Sturmian bounds for H₆⁵⁺ as a piece of the square lattice

Nuclei 1–6, each of charge 1, are fixed in the xy plane at (0,1), (1,0), (1,1), (2,1), (2,2) and (3,1), in units of 1.2. An electron in ℝ³, at distances r₁, …, r₆ from them, has H = −½Δ − 1/r₁ − … − 1/r₆ in atomic units. We enclose its ground energy E.

Bounds are rounded outwards (lower ones down, upper ones up), and the ratios Mv/v up for E's lower bound and down for its upper one. Gaps and percentages of −E come from the printed bounds.

The point group C₂h makes the sites within {1,6}, {2,5} and {3,4} equivalent. The table gives the distances Rᵢⱼ, the potential of the other charges Zⱼ, and ⟨H⟩ (rounded up) in each nucleus's own 1s orbital. Distances, overlaps and matrices are shown rounded, but used unrounded.
site | to 1 | to 2 | to 3 | to 4 | to 5 | to 6 | Σ Zⱼ/Rᵢⱼ | 1s energy
1 | 0 | 1.70 | 1.2 | 2.4 | 2.68 | 3.6 | 2.49 | −2.75
2 | 1.70 | 0 | 1.2 | 1.70 | 2.68 | 2.68 | 2.76 | −2.97
3 | 1.2 | 1.2 | 0 | 1.2 | 1.70 | 2.4 | 3.51 | −3.44
Site 3 gives E ≤ −3.44, and merging all 6 units of charge gives E ≥ −18.

In the inner product of −½Δ + k²/2, k/rᵢ = Σₙ Pᵢₙ/n, where Pᵢₙ projects on the n² Sturmians of shell n about site i (hydrogen orbitals, all with exponent k). So H ≥ −k²/2 exactly when K = Σ ZᵢPᵢₙ/n is at most k (Birman–Schwinger). Past shell N, replacing 1/n by 1/(N+1) raises K and gives a lower bound on E, while replacing it by 0 gives an upper bound. As Σₙ Pᵢₙ = 1, either leaves a finite matrix.

For N = 1, K ≤ 3 + ½Σ ZᵢPᵢ₁, and that sum's nonzero eigenvalues are those of Mᵢⱼ = S(Rᵢⱼ)Zⱼ, with the overlap S(R) = (1+kR)e^(−kR). For a positive v, the top one lies between the least and greatest (Mv)ᵢ/vᵢ (Collatz–Wielandt). At k = 3.6, S(1.2) = 0.071, S(1.70) = 0.016, S(2.4) = 0.0017, S(2.68) = 0.00068 and the rest are under 0.0005. Here are M, with its columns summed over equivalent sites, and a v:
M | 1,6 | 2,5 | 3,4 | v | Mv/v
1 | 1.000 | 0.016 | 0.072 | 1 | 1.162
2 | 0.016 | 1.001 | 0.087 | 1 | 1.191
3 | 0.072 | 0.087 | 1.071 | 2 | 1.151
So K ≤ 3 + 1.191/2 ≤ 3.6, and E ≥ −6.48.
For the upper bound, K ≥ Σ ZᵢPᵢ₁. At k = 1.9, S(1.2) = 0.335, S(1.70) = 0.168, S(2.4) = 0.058, S(2.68) = 0.037 and S(3.6) = 0.0084. Here are M, with its columns summed over equivalent sites, and a v:
M | 1,6 | 2,5 | 3,4 | v | Mv/v
1 | 1.008 | 0.205 | 0.394 | 4 | 1.953
2 | 0.205 | 1.037 | 0.504 | 5 | 1.906
3 | 0.394 | 0.504 | 1.335 | 7 | 1.920
So K reaches 1.906 ≥ 1.9, and E ≤ −1.805.

More shells, with k tuned, give these bounds in interval arithmetic. Only functions invariant under C₂h are needed, as the ground state is positive.
N | functions | tail 6/(N+1) | lower | upper | gap/(−E) | time
1 | 3 | 3 | −6.42 | −1.82 | 116% | 30 ms
2 | 12 | 2 | −4.47 | −2.76 | 43% | 20 ms
3 | 30 | 3/2 | −4.10 | −3.46 | 16% | 20 ms
4 | 60 | 6/5 | −4.02 | −3.80 | 5.5% | 30 ms
6 | 168 | 6/7 | −3.985 | −3.948 | 0.93% | 60 ms
8 | 360 | 2/3 | −3.979 | −3.964 | 0.38% | 0.2 s
12 | 1092 | 6/13 | −3.9751 | −3.9706 | 0.11% | 1.8 s
14 | 1680 | 2/5 | −3.9746 | −3.9716 | 0.076% | 5.4 s
From N = 8 to 14 the gap falls like N^−2.9. The upper bound passes site 3's −3.44 by N = 3. An uncertified Ritz calculation in 294 Gaussians gives −3.9734.

A cut only misprices the weight beyond it. Here, uncertified, are the N = 14 trial state's weights ⟨Pᵢₙ⟩ in percent, the Gaussians' ⟨1/rᵢ⟩ = −∂E/∂Zᵢ, and the same derivative of the N = 2 lower bound.
site | n=1 | 2 | 3 | 4 | 5 | n>5 | ⟨1/rᵢ⟩ | at N=2
1 | 4.7 | 16.1 | 30.5 | 26.9 | 12.7 | 9.1 | 0.598 | 0.903
2 | 11.0 | 27.3 | 34.8 | 18.2 | 5.2 | 3.5 | 0.756 | 1.02
3 | 40.0 | 35.9 | 17.7 | 4.3 | 1.1 | 1.0 | 1.17 | 1.43
So ⟨−½Δ⟩ ≈ −3.973 + 2×0.598 + 2×0.756 + 2×1.17 ≈ 1.1. Cutting only some sites from 8 shells to 2 drops the lower bound from −3.979 to −4.207 for {1,6} (5.7% of −E), −4.099 for {2,5} (3.0%) and −4.011 for {3,4} (0.81%).

Changing the charge of {2,5}, at N = 8:
charge | E
0.25 | [−2.895, −2.883]
0.5 | [−3.246, −3.233]
0.75 | [−3.607, −3.593]
1 | [−3.979, −3.964]
1.25 | [−4.366, −4.348]
1.5 | [−4.772, −4.746]
E is concave in it, with slope −2⟨1/r₂⟩. So the chords from 1 to 0.5 and 1.25 prove 0.71 ≤ ⟨1/r₂⟩ ≤ 0.804.